BH₃⁷⁺ as a square: a lower bound from the local energy, built term by term

An electron moves around these fixed nuclei, with positions (x, y, z) in bohr:
  1: charge 5 at (0.005, 0.005, 0)
  2: charge 1 at (−0.315, 0.005, 0)
  3: charge 1 at (−0.315, −0.315, 0)
  4: charge 1 at (0.005, −0.315, 0)
E is the ground-state energy. In atomic units, without the constant repulsion between the nuclei, H = −∇²/2 + V, where V is the sum over the nuclei of −(charge)/(distance from the nucleus). Write Δ for ∇².
A variational calculation with many Gaussians gives E ≈ −20.684 (computed). The task is to prove a lower bound without a basis set.

Terms that are alike share a coefficient, and are written as sums:
  Σ is over all the nuclei
  Σ_A is over nucleus 1
  Σ_B is over nuclei 2 and 4
  Σ_C is over nucleus 3
  Σ_K is over the pairs (1, 2) and (1, 4), 0.32 apart
  Σ_L is over the pairs (2, 3) and (4, 3), 0.32 apart
  Σ_M is over the pair (1, 3), 0.45 apart
  Σ_N is over the pair (2, 4), 0.45 apart
  Σ_T is over the triples (1, 2, 3) and (1, 4, 3)
  Σ_U is over the triple (1, 2, 4)
Inside a sum, a, b and d are the electron's distances from the first, second and third nucleus. So |∇a| = 1 and Δa = 2/a, and c = ∇a·∇b is the cosine of the angle between the directions to the two nuclei. Also r² = x² + y² + z².

The local energy of φ = exp(−S) is
  W = Hφ/φ = V + ΔS/2 − |∇S|²/2.
For any state ψ, integration by parts gives ⟨ψ|H − W|ψ⟩ = ∫|∇ψ − ψ∇φ/φ|²/2 ≥ 0, so E ≥ inf W (Barta's inequality). Here S must be finite inside the region. It may have cusps, but no kink across a surface, which would add a delta function to W. W is concave in the coefficients of S, so optimizing them is a convex problem with one constraint for each configuration, and only a few constraints are active. Adding a multiple of f to S changes W at the rate Δf/2 − ∇S·∇f. It can raise the best bound by at most its coefficient times the sum of these rates, weighted by the active constraints' Lagrange multipliers. Limits are for ε → 0⁺. Where W diverges, the constraint is that its leading coefficient is not negative, and the rates are those of that coefficient. The rates use the printed coefficients. Multipliers and optimized values are only computed. The multipliers add up to 1, apart from those where W diverges, and negligible ones are left out. “Proved” means that W ≥ the bound was verified for all configurations by interval arithmetic on boxes, with 1/r as a coordinate far away, and with each pole bounded through its coefficient. Proved bounds are rounded down, and the gaps and their percentages come from the bounds and E as printed.

Start with S = α Σ_A(a) + β Σ_B(a) + γ Σ_C(a), a product of orbitals on all the nuclei. W's poles at the nuclei must not be negative, so α ≥ 5, β ≥ 1 and γ ≥ 1. But far away all the ∇a are parallel, so |∇S|² tends to at least 64, and the best bound is only −32. S needs each cusp only near its own nucleus.

Each new term comes from a scan of simple ones, with additive constants sized from the variational calculation. Every candidate in turn is added, with all the coefficients roughly optimized, and one is picked by how close its bound comes to the computed E, with a penalty for a long formula. The other candidates shown are sampled afterwards, favouring those that gain, but leaving out any that beat it or nearly tie. Pairs of the candidates shown are tried too, though some may be skipped. A pair is kept only if it looks clearly better than those tried that include the term picked and have no tiny coefficient. The search also tries dropping a term that it added earlier, or changing any additive constant in it. These tries are reported only when they are adopted.

Round 1. About 290 candidates are tried for a term δf, including these:
  f = ln(5 Σ_A(exp(−6a)) + Σ_B(exp(−6a)) + Σ_C(exp(−6a))).
  f = ln(5 Σ_A(exp(−4a)) + Σ_B(exp(−4a)) + Σ_C(exp(−4a))).
  f = xy/(0.2 + r²), Δf = 8r²xy/(0.2 + r²)³ − 14xy/(0.2 + r²)².
  f = Σ_K(ln(0.05 + ab)), Δf = Σ_K(2a/(b(0.05 + ab)) + 2b/(a(0.05 + ab)) + 2c/(0.05 + ab) − a²/(0.05 + ab)² − b²/(0.05 + ab)² − 2abc/(0.05 + ab)²).
With all the coefficients optimized again:
  f | best δ | bound
  ln(5 Σ_A(exp(−6a)) + Σ_B(exp(−6a)) + Σ_C(exp(−6a))) | −0.31 | −21.4
  ln(5 Σ_A(exp(−4a)) + Σ_B(exp(−4a)) + Σ_C(exp(−4a))) | −0.65 | −21.2
  xy/(0.2 + r²) | no gain (meaning under about 1% of what is left to gain)
  Σ_K(ln(0.05 + ab)) | 0.26 | −24.4
Keep ln(5 Σ_A(exp(−4a)) + Σ_B(exp(−4a)) + Σ_C(exp(−4a))), so that S = α Σ_A(a) + β Σ_B(a) + γ Σ_C(a) + δ ln(5 Σ_A(exp(−4a)) + Σ_B(exp(−4a)) + Σ_C(exp(−4a))).
With δ = −0.65, γ = 0.2, β = 0.14 and α = 2.85, E ≥ −21.19 is proved, which leaves a gap of 0.51 to the computed E.
At the optimum, the active constraints are:
  (1) (−0.18, −0.03, 0.18), 0.23 from nucleus 2: multiplier 0.58
  (2) (0.093, 0.093, 0), 0.12 from nucleus 1: multiplier 0.35
  (3) (−0.08, −0.37, 0), 0.10 from nucleus 4: multiplier 0.07

Round 2. About 260 candidates are tried for a term ηf, including these:
  f = ln(Σ_A(exp(−4a)) + Σ_B(exp(−4a)) + 0.1 Σ_C(exp(−4a))).
  f = Σ_U(1/(a + b + d)).
  f = Σ_M(ln(0.2 + (a − b)²)), Δf = Σ_M(4(a − b)/(a(0.2 + (a − b)²)) − 4(a − b)/(b(0.2 + (a − b)²)) + 4(1 − c)/(0.2 + (a − b)²) + 8(a − b)²(c − 1)/(0.2 + (a − b)²)²).
  f = Σ_L(a/(a + b)), Δf = Σ_L(2/(a(a + b)) − 2(2 + c)/(a + b)² − 2a/(b(a + b)²) + 4a(1 + c)/(a + b)³).
  f = Σ_K(b/(1 + a)), Δf = Σ_K(2/(b(1 + a)) − 2b/(a(1 + a)²) − 2c/(1 + a)² + 2b/(1 + a)³).
  f = Σ_K((a − b)²/(a + b)²), Δf = Σ_K(4(a − b)/(a(a + b)²) − 4(a − b)/(b(a + b)²) + 4(1 − c)/(a + b)² − 4(a − b)²/(a(a + b)³) − 4(a − b)²/(b(a + b)³) + 12(1 + c)(a − b)²/(a + b)⁴).
  f = ln(Σ_A(exp(−4a)) + Σ_B(exp(−4a)) + 0.03 Σ_C(exp(−4a))).
With all the coefficients optimized again:
  f | rates at (1), (2), (3) | weighted sum | best η | bound
  ln(Σ_A(exp(−4a)) + Σ_B(exp(−4a)) + 0.1 Σ_C(exp(−4a))) | 1.2, −0.46, −11 | −0.24 | no gain
  Σ_U(1/(a + b + d)) | 4.8, 11, 4.2 | 6.9 | 0.027 | −21.02
  Σ_M(ln(0.2 + (a − b)²)) | 11.7, −14.1, −0.742 | 1.8 | 0.012 | −21.15
  Σ_L(a/(a + b)) | −0.82, −0.062, 5.7 | −0.098 | no gain
  Σ_K(b/(1 + a)) | 2.1, −6.7, 3.8 | −0.86 | −0.43 | −20.89
  Σ_K((a − b)²/(a + b)²) | 9.5, 6.1, −8.7 | 7.0 | 0.0056 | −21.13
  ln(Σ_A(exp(−4a)) + Σ_B(exp(−4a)) + 0.03 Σ_C(exp(−4a))) | 1.2, −0.58, −11 | −0.28 | −0.044 | −21.16
Keep Σ_K(b/(1 + a)), so that S = α Σ_A(a) + β Σ_B(a) + γ Σ_C(a) + δ ln(5 Σ_A(exp(−4a)) + Σ_B(exp(−4a)) + Σ_C(exp(−4a))) + η Σ_K(b/(1 + a)).
With η = −0.43, δ = −0.57, γ = 0.15, β = 0.59 and α = 2.82, E ≥ −20.9 is proved, which leaves a gap of 0.22.
At the optimum, the active constraints are:
  (1) (0.136, −0.059, 0), 0.15 from nucleus 1: multiplier 0.51
  (2) (−0.43, −0.11, 0), 0.16 from nucleus 2: multiplier 0.22
  (3) (−0.07, −0.07, 0.14), 0.18 from nucleus 1: multiplier 0.21
  (4) (2, 2, 0), 2.8 from nucleus 1: multiplier 0.06

Round 3. About 250 candidates are tried for a term ζf, including these:
  f = ln(1.5 Σ_A(exp(−6a)) + Σ_B(exp(−6a)) + Σ_C(exp(−6a))).
  f = xy/(0.02 + r²), Δf = 8r²xy/(0.02 + r²)³ − 14xy/(0.02 + r²)².
  f = ln(Σ(1/(0.3 + a²))), for which, with m for the sum, ∇m = Σ((−2a/(0.3 + a²)²)∇a), Δm = Σ(8a²/(0.3 + a²)³ − 6/(0.3 + a²)²) and Δf = Δm/m − |∇m|²/m².
  f = Σ_T(abd/(a + b + d)²).
  f = ln(Σ_A(exp(−10a)) + Σ_B(exp(−10a)) + 1.5 Σ_C(exp(−10a))).
With all the coefficients optimized again:
  f | rates at (1), (2), (3), (4) | weighted sum | best ζ | bound
  ln(1.5 Σ_A(exp(−6a)) + Σ_B(exp(−6a)) + Σ_C(exp(−6a))) | −1.6, 2.7, 0.61, 36 | 2.1 | 0.050 | −20.839
  xy/(0.02 + r²) | 28, −3.1, −10, −0.19 | 11 | 0.00049 | −20.888
  ln(Σ(1/(0.3 + a²))) | −0.78, −0.67, −4.1, 4.0 | −1.2 | −0.16 | −20.795
  Σ_T(abd/(a + b + d)²) | −0.065, −0.13, −0.39, −1.4 | −0.23 | −0.39 | −20.821
  ln(Σ_A(exp(−10a)) + Σ_B(exp(−10a)) + 1.5 Σ_C(exp(−10a))) | 0.66, 11, 13, 60 | 9.1 | 0.0097 | −20.832
Keep ln(Σ(1/(0.3 + a²))), so that S = α Σ_A(a) + β Σ_B(a) + γ Σ_C(a) + δ ln(5 Σ_A(exp(−4a)) + Σ_B(exp(−4a)) + Σ_C(exp(−4a))) + η Σ_K(b/(1 + a)) + ζ ln(Σ(1/(0.3 + a²))).
With ζ = −0.16, η = −0.37, δ = −0.588, γ = 0.09, β = 0.4686 and α = 2.741, E ≥ −20.798 is proved, which leaves a gap of 0.11.
At the optimum, the active constraints are:
  (1) (0.31, 0.31, 0), 0.43 from nucleus 1: multiplier 0.291
  (2) (−0.08, −0.08, 0.15), 0.19 from nucleus 1: multiplier 0.25
  (3) (0.074, 0.074, 0), 0.098 from nucleus 1: multiplier 0.21
  (4) (−0.17, −0.06, 0), 0.16 from nucleus 2: multiplier 0.13
  (5) (−0.35, −0.09, 0), 0.10 from nucleus 2: multiplier 0.11
  (6) (−0.01, −0.01, 0.42), 0.42 from nucleus 1: multiplier 0.009

Round 4. About 250 candidates are tried for a term κf, including these:
  f = Σ_C(√(0.2 + a²)), Δf = Σ_C(3/√(0.2 + a²) − a²/((0.2 + a²)√(0.2 + a²))).
  f = Σ_T(abd/(a + b + d)²).
  f = Σ_L(a/(0.3 + b)), Δf = Σ_L(2/(a(0.3 + b)) − 2a/(b(0.3 + b)²) − 2c/(0.3 + b)² + 2a/(0.3 + b)³).
  f = Σ_L(ab/(0.3 + a + b)), Δf = Σ_L(2a/(b(0.3 + a + b)) + 2b/(a(0.3 + a + b)) + 2c/(0.3 + a + b) − 2a(2 + c)/(0.3 + a + b)² − 2b(2 + c)/(0.3 + a + b)² + 4ab(1 + c)/(0.3 + a + b)³).
  f = ln(Σ_A(exp(−10a)) + Σ_B(exp(−10a)) + 1.5 Σ_C(exp(−10a))).
With all the coefficients optimized again:
  f | rates at (1), (2), (3), (4), (5), (6) | weighted sum | best κ | bound
  Σ_C(√(0.2 + a²)) | −4.3, 2.5, −2.8, 4.1, 3.0, −1.9 | −0.37 | −0.049 | −20.789
  Σ_T(abd/(a + b + d)²) | −1.0, −0.44, 0.96, −0.24, 0.38, −0.83 | −0.20 | −0.26 | −20.766
  Σ_L(a/(0.3 + b)) | −2.9, 1.7, −1.9, 11, 7.3, −3.7 | 1.4 | 0.012 | −20.780
  Σ_L(ab/(0.3 + a + b)) | −4.5, 1.9, −2.8, 4.8, 2.6, −2.7 | −0.54 | −0.084 | −20.773
  ln(Σ_A(exp(−10a)) + Σ_B(exp(−10a)) + 1.5 Σ_C(exp(−10a))) | 39, 16, −36, −6.7, −20, 39 | 5.1 | 0.0072 | −20.780
Keep Σ_T(abd/(a + b + d)²), so that S = α Σ_A(a) + β Σ_B(a) + γ Σ_C(a) + δ ln(5 Σ_A(exp(−4a)) + Σ_B(exp(−4a)) + Σ_C(exp(−4a))) + η Σ_K(b/(1 + a)) + ζ ln(Σ(1/(0.3 + a²))) + κ Σ_T(abd/(a + b + d)²).
With κ = −0.26, ζ = −0.09, η = −0.41, δ = −0.61, γ = 0.13, β = 0.5148 and α = 2.7345, E ≥ −20.769 is proved, which leaves a gap of 0.085.
At the optimum, the active constraints are:
  (1) (−0.09, −0.09, 0.2), 0.24 from nucleus 1: multiplier 0.38
  (2) (0.09, −0.13, 0), 0.16 from nucleus 1: multiplier 0.21
  (3) (0.4, 0.4, 0), 0.56 from nucleus 1: multiplier 0.21
  (4) (−0.38, −0.1, 0), 0.12 from nucleus 2: multiplier 0.12
  (5) (0.04, 0.04, 0), 0.049 from nucleus 1: multiplier 0.08
  (6) (0.005 + ε, −0.315, 0), on nucleus 4: εW → β − 1.41δ + 0.758η + 0.25κ − 1 (to three digits), multiplier 0.15

Round 5. About 220 candidates are tried for a term νf, including these:
  f = Σ_N((a − b)²/(a + b)²), Δf = Σ_N(4(a − b)/(a(a + b)²) − 4(a − b)/(b(a + b)²) + 4(1 − c)/(a + b)² − 4(a − b)²/(a(a + b)³) − 4(a − b)²/(b(a + b)³) + 12(1 + c)(a − b)²/(a + b)⁴).
  f = Σ_M(ln(0.02 + (a − b)²)), Δf = Σ_M(4(a − b)/(a(0.02 + (a − b)²)) − 4(a − b)/(b(0.02 + (a − b)²)) + 4(1 − c)/(0.02 + (a − b)²) + 8(a − b)²(c − 1)/(0.02 + (a − b)²)²).
  f = Σ_M(1/(0.2 + ab)), Δf = Σ_M(−2a/(b(0.2 + ab)²) − 2b/(a(0.2 + ab)²) − 2c/(0.2 + ab)² + 2a²/(0.2 + ab)³ + 2b²/(0.2 + ab)³ + 4abc/(0.2 + ab)³).
  f = ln(Σ_A(exp(−10a)) + 0.5 Σ_B(exp(−10a)) + Σ_C(exp(−10a))).
  f = Σ_N(1/(0.2 + ab)), Δf = Σ_N(−2a/(b(0.2 + ab)²) − 2b/(a(0.2 + ab)²) − 2c/(0.2 + ab)² + 2a²/(0.2 + ab)³ + 2b²/(0.2 + ab)³ + 4abc/(0.2 + ab)³).
  f = Σ_M((a − b)⁴), Δf = Σ_M(8(a − b)³/a − 8(a − b)³/b + 24(1 − c)(a − b)²).
  f = Σ_A(a²/(1 + a)), Δf = Σ_A(6/(1 + a) − 6a/(1 + a)² + 2a²/(1 + a)³).
With all the coefficients optimized again:
  f | rates at (1), (2), (3), (4), (5), (6) | weighted sum | best ν | bound
  Σ_N((a − b)²/(a + b)²) | 5.2, −5.1, 0.11, −3.5, 3.2, −8.8 | −0.56 | no gain
  Σ_M(ln(0.02 + (a − b)²)) | 22, −15, −3.2, −53, −73, 0 | −7.7 | no gain
  Σ_M(1/(0.2 + ab)) | 6.4, −0.15, 16, −4.0, −130, 0 | −5.1 | −0.0043 | −20.753
  ln(Σ_A(exp(−10a)) + 0.5 Σ_B(exp(−10a)) + Σ_C(exp(−10a))) | 22, 2.8, 44, 0.49, −140, −8.5 | 5.8 | 0.0050 | −20.748
  Σ_N(1/(0.2 + ab)) | 1.7, −21, 13, −16, 18, −11 | −3.2 | −0.0067 | −20.751
  Σ_M((a − b)⁴) | 0.25, 0.78, −0.30, 0.22, −6.8, 0 | −0.32 | −0.024 | −20.761
  Σ_A(a²/(1 + a)) | 0.24, 1.0, −2.3, −0.85, 2.2, 0 | −0.11 | −0.039 | −20.764
Keep ln(Σ_A(exp(−10a)) + 0.5 Σ_B(exp(−10a)) + Σ_C(exp(−10a))), so that S = α Σ_A(a) + β Σ_B(a) + γ Σ_C(a) + δ ln(5 Σ_A(exp(−4a)) + Σ_B(exp(−4a)) + Σ_C(exp(−4a))) + η Σ_K(b/(1 + a)) + ζ ln(Σ(1/(0.3 + a²))) + κ Σ_T(abd/(a + b + d)²) + ν ln(Σ_A(exp(−10a)) + 0.5 Σ_B(exp(−10a)) + Σ_C(exp(−10a))).
With ν = 0.005, κ = −0.3, ζ = −0.07, η = −0.42, δ = −0.64, γ = 0.121, β = 0.532 and α = 2.687, E ≥ −20.751 is proved, which leaves a gap of 0.067.
At the optimum, the active constraints are:
  (1) (−0.034, −0.034, 0.17), 0.18 from nucleus 1: multiplier 0.47
  (2) (−0.17, −0.17, 0.21), 0.29 from nucleus 3: multiplier 0.21
  (3) (0.42, 0.42, 0), 0.59 from nucleus 1: multiplier 0.17
  (4) (0.04, 0.03, 0.07), 0.082 from nucleus 1: multiplier 0.13
  (5) (−0.41, −0.14, 0), 0.17 from nucleus 2: multiplier 0.02
  (6) (0.005 + ε, −0.315, 0), on nucleus 4: εW → β − 1.41δ + 0.758η + 0.25κ − 8.52ν − 1 (to three digits), multiplier 0.85

Round 6. About 200 candidates are tried for a term τf, including these:
  f = x²y²/(0.2 + r²)², Δf = 2x²/(0.2 + r²)² + 2y²/(0.2 + r²)² − 44x²y²/(0.2 + r²)³ + 24r²x²y²/(0.2 + r²)⁴.
  f = Σ_N(1/(a² + b²)), Δf = Σ_N(−12/(a² + b²)² + 8a²/(a² + b²)³ + 8b²/(a² + b²)³ + 16abc/(a² + b²)³).
  f = ln(Σ_A(exp(−5a)) + 10 Σ_B(exp(−5a)) + Σ_C(exp(−5a))).
  f = Σ_M(ln(a² + b²)), Δf = Σ_M(12/(a² + b²) − 4a²/(a² + b²)² − 4b²/(a² + b²)² − 8abc/(a² + b²)²).
  f = ln(Σ_A(exp(−6a)) + 10 Σ_B(exp(−6a)) + Σ_C(exp(−6a))).
  f = ln(Σ_A(exp(−10a)) + 30 Σ_B(exp(−10a)) + Σ_C(exp(−10a))).
With all the coefficients optimized again:
  f | rates at (1), (2), (3), (4), (5), (6) | weighted sum | best τ | bound
  x²y²/(0.2 + r²)² | 0.040, −0.19, −3.0, 0.046, −0.095, 0 | −0.53 | −0.0078 | −20.746
  Σ_N(1/(a² + b²)) | 24, 35, 11, 54, 64, 0 | 29 | 0.00032 | −20.742
  ln(Σ_A(exp(−5a)) + 10 Σ_B(exp(−5a)) + Σ_C(exp(−5a))) | 2.2, 4.7, 24, 1.8, −1.9, −4.4 | 2.6 | 0.013 | −20.732
  Σ_M(ln(a² + b²)) | 4.37, 3.10, −12.4, −4.56, −5.22, 0 | −0.10 | no gain
  ln(Σ_A(exp(−6a)) + 10 Σ_B(exp(−6a)) + Σ_C(exp(−6a))) | 4.2, 7.3, 29, 1.5, −2.6, −5.5 | 3.9 | 0.0084 | −20.734
  ln(Σ_A(exp(−10a)) + 30 Σ_B(exp(−10a)) + Σ_C(exp(−10a))) | 17, 23, 50, 10, −10, −9.9 | 14 | 0.0019 | −20.738
Keep ln(Σ_A(exp(−5a)) + 10 Σ_B(exp(−5a)) + Σ_C(exp(−5a))), so that S = α Σ_A(a) + β Σ_B(a) + γ Σ_C(a) + δ ln(5 Σ_A(exp(−4a)) + Σ_B(exp(−4a)) + Σ_C(exp(−4a))) + η Σ_K(b/(1 + a)) + ζ ln(Σ(1/(0.3 + a²))) + κ Σ_T(abd/(a + b + d)²) + ν ln(Σ_A(exp(−10a)) + 0.5 Σ_B(exp(−10a)) + Σ_C(exp(−10a))) + τ ln(Σ_A(exp(−5a)) + 10 Σ_B(exp(−5a)) + Σ_C(exp(−5a))).
With τ = 0.013, ν = 0.0063, κ = −0.17, ζ = −0.11, η = −0.397, δ = −0.656, γ = 0.071, β = 0.5417 and α = 2.615, E ≥ −20.735 is proved, which leaves a gap of 0.051.

In all, S = 2.615 Σ_A(a) + 0.5417 Σ_B(a) + 0.071 Σ_C(a) − 0.656 ln(5 Σ_A(exp(−4a)) + Σ_B(exp(−4a)) + Σ_C(exp(−4a))) − 0.397 Σ_K(b/(1 + a)) − 0.11 ln(Σ(1/(0.3 + a²))) − 0.17 Σ_T(abd/(a + b + d)²) + 0.0063 ln(Σ_A(exp(−10a)) + 0.5 Σ_B(exp(−10a)) + Σ_C(exp(−10a))) + 0.013 ln(Σ_A(exp(−5a)) + 10 Σ_B(exp(−5a)) + Σ_C(exp(−5a)))
gives E ≥ −20.735. The gap is 0.25% of the binding energy, −E.